Lowest level of a hexomino with hard, free and attractive walls

A B ·
C · ·
D E F

In the union of these 6 unit squares, a particle has the energy ∫|∇ψ|² + ∮αψ², so that ∂ψ/∂n + αψ = 0 on the boundary. Here α = −2 along the left of ACD and the right of F; α = 0 (free, or Neumann) along the bottom of DEF and the top of AB; and α = ∞ (hard, ψ = 0) on every other wall. Bound the lowest eigenvalue λ, in the continuum, and decide its sign. Also bound s = ∫ψ² over the walls with α = −2, for the normalized ground state.

Bounds are rounded outwards (lower ones down, upper ones up). Gaps and the bounds on s come from the printed numbers.

Along a straight run of squares, the energy per unit probability is at least the lowest level of an interval with the same length and end coefficients.

direction | runs | length | α at the ends | level ≥
along x | AB | 2 | −2, ∞ | −3.995
along x | C | 1 | −2, ∞ | −3.668
along x | DEF | 3 | −2, −2 | −4.039
along y | ACD | 3 | 0, 0 | 0
along y | B, E, F | 1 | 0, ∞ | 2.467

No square's two runs are cheaper than D's, so slicing gives λ ≥ −4.039.

From above, try a piecewise bilinear ψ with these corner values:

16  2  0  ·
17  0  0  ·
17  0  0  0
16  2  0  0

Summed over A to F, ∫|∇ψ|² = (1452 + 16 + 1734 + 1452 + 16 + 0)/6 = 2335/3 and ∫ψ² = (3480 + 16 + 3468 + 3480 + 16 + 0)/36 = 2615/9. The integral of ψ² is 2501/3 where α = −2. So λ ≤ −8001/2615 ≤ −3.059.

Hersch's method gives each shared edge its own number p, and adds p∫ψ² over that edge to the energy on one side and −p∫ψ² on the other, which changes nothing in total. Each square then separates into intervals with these Robin coefficients at their ends (α at walls), and λ is at least the lowest square's level. The table gives each interval's two coefficients and its ground state, with rounded constants and coordinates measured within the square, and adds up the exact levels, each rounded down.

square | x ends: ground state | y ends: ground state | level ≥
A | (−2, 2.5): sinh(1.99(1−x) + 1.1) | (0.1, 0): cos(0.311(1−y)) | −3.967 + 0.096 = −3.871
B | (−2.5, ∞): sinh(2.46(1−x)) | (∞, 0): sin(πy/2) | −6.072 + 2.467 = −3.605
C | (−2, ∞): sinh(1.92(1−x)) | (−0.1, −0.1): cosh(0.451y − 0.23) | −3.668 − 0.204 = −3.872
D | (−2, 2.5): sinh(1.99(1−x) + 1.1) | (0, 0.1): cos(0.311y) | −3.967 + 0.096 = −3.871
E | (−2.5, 2.2): cosh(2.50(1−x) + 1.4) | (0, ∞): cos(πy/2) | −6.261 + 2.467 = −3.794
F | (−2.2, −2): cosh(2.49(1−x) − 1.1) | (0, ∞): cos(πy/2) | −6.214 + 2.467 = −3.747

Hence λ ≥ −3.872, set by C. Subdividing tightens this. Each row below uses the optimal p on its grid for the lower bound, and Rayleigh–Ritz with piecewise biquadratic functions for the upper one. The best trial state's kinetic energy is 4.58. Graded parts grow as 1:3:5:… from both ends.

parts per side | numbers p | functions | lower | upper | gap/kinetic energy | time
1 | 5 | 28 | −3.869 | −3.758 | 2.4% | 8 ms
2 equal | 34 | 104 | −3.856 | −3.827 | 0.63% | 10 ms
4 graded | 164 | 400 | −3.8439 | −3.8349 | 0.20% | 30 ms
8 graded | 712 | 1568 | −3.8391 | −3.8364 | 0.059% | 80 ms
16 graded | 2960 | 6208 | −3.83739 | −3.83666 | 0.016% | 0.4 s

The attraction pulls λ below zero, which the bilinear trial state is the first to prove.

If α = −2 is changed to β, the old ground state shows that the new level is at most −3.83666 + (β + 2)s.

β | lower | upper | hence
−3 | −8.9588 | −8.9582 | s ≤ 5.13
−2.2 | −4.7151 | −4.7140 | s ≤ 4.40
−1.8 | −3.0311 | −3.0295 | s ≥ 4.02
−1 | −0.4647 | −0.4614 | s ≥ 3.37

The best biquadratic trial state has s = 4.21, with 100.0% along the left of ACD and <0.1% along the right of F.